Proving the ground-state spin of a wheel with 6 spokes as a site energy varies

The seven sites have one orbital each, and the 12 bonds are 1–2–…–7, 1–6, 1–7, 2–7, 3–7, 4–7 and 5–7. The Hamiltonian is H = −t Σ hᵢⱼ + U Σ nᵢ↑nᵢ↓, where hᵢⱼ = Σσ (c†ᵢσ cⱼσ + h.c.) hops along a bond. Here t = 1 and U = 6, so energies are in units of t.

Let H(λ) be this Hamiltonian with the energy of site 7 raised by λ. E(S) is the finite model's lowest energy with nine electrons and total spin S. Which spin is lowest at each point of 1 ≤ λ ≤ 4?

Lower bounds are rounded down, intervals where the spin is proved are rounded inwards, and those that contain a crossing outwards. Percentages come from the printed intervals.

Values on a grid prove nothing in between, but each E is a minimum of functions linear in λ, and so is concave. It therefore lies above the chord through any two lower bounds, between their points, and below the straight line ⟨H(λ)⟩ of any one trial state, whose slope is that state's occupation of the shifted sites. The lower bounds below come from verified Cholesky factorizations (the numbers of multiplets are 490 for S = 1/2 and 224 for S = 3/2; 0.5 s in all), and the lines from the lowest state at each point, rounded upwards.

λ | E(1/2) ≥ | line above E(1/2) | E(3/2) ≥ | line above E(3/2) | other spins ≥
1 | 7.4769 | 6.3725 + 1.1046λ | 7.3401 | 6.1316 + 1.2086λ | 8.6277
1.95 | 8.4641 | 6.5685 + 0.9722λ | 8.4620 | 6.2085 + 1.1558λ | 9.7784
2 | 8.5125 | 6.5829 + 0.9649λ | 8.5197 | 6.2132 + 1.1534λ | 9.8377
2.5 | 8.9765 | 6.7499 + 0.8907λ | 9.0907 | 6.2636 + 1.1309λ | 10.4239
4 | 10.1450 | 7.4629 + 0.6706λ | 10.3208 | 7.7905 + 0.6327λ | 12.1270

The lines above E(1/2) from λ = 2.5 and 4 meet at λ ≈ 3.23944, at a height of 9.6353. The nearest rival chord, under E(3/2), is at 9.6971 there and clears both ends too, so S = 1/2 on that whole interval. Between λ = 1.95 and 2, the chord under E(1/2) minus the line 6.2085 + 1.1558λ above E(3/2) goes from 0.00179 to −0.0076, which gives S = 3/2 from 1.95 up to 1.959. Between λ = 2.5 and 2, the chord under E(3/2) minus the line 6.7499 + 0.8907λ above E(1/2) goes from 0.11405 to −0.0116, which gives S = 1/2 from 2.5 down to 2.047. The points were chosen one at a time, each near the middle of a long stretch that was still open. Using every interval's chords and the lines from its two ends, they decide this much:

point added | proved | share of the range left open
1 and 4 | S = 3/2 on (1, 1.42); S = 1/2 on (3.46, 4) | 68%
2 | S = 3/2 on (1, 1.93); S = 1/2 on (1.97, 2.1) and (3.24, 4) | 39%
2.5 | S = 3/2 on (1, 1.936); S = 1/2 on (1.968, 4) | 1.1%
1.95 | S = 3/2 on (1, 1.9595); S = 1/2 on (1.9626, 4) | 0.10%

The quartet and the doublet cross somewhere in 1.9595 ≤ λ ≤ 1.9626. At λ = 1.95 their lines' slopes are 1.1558 and 0.9722, so raising λ favours the doublet.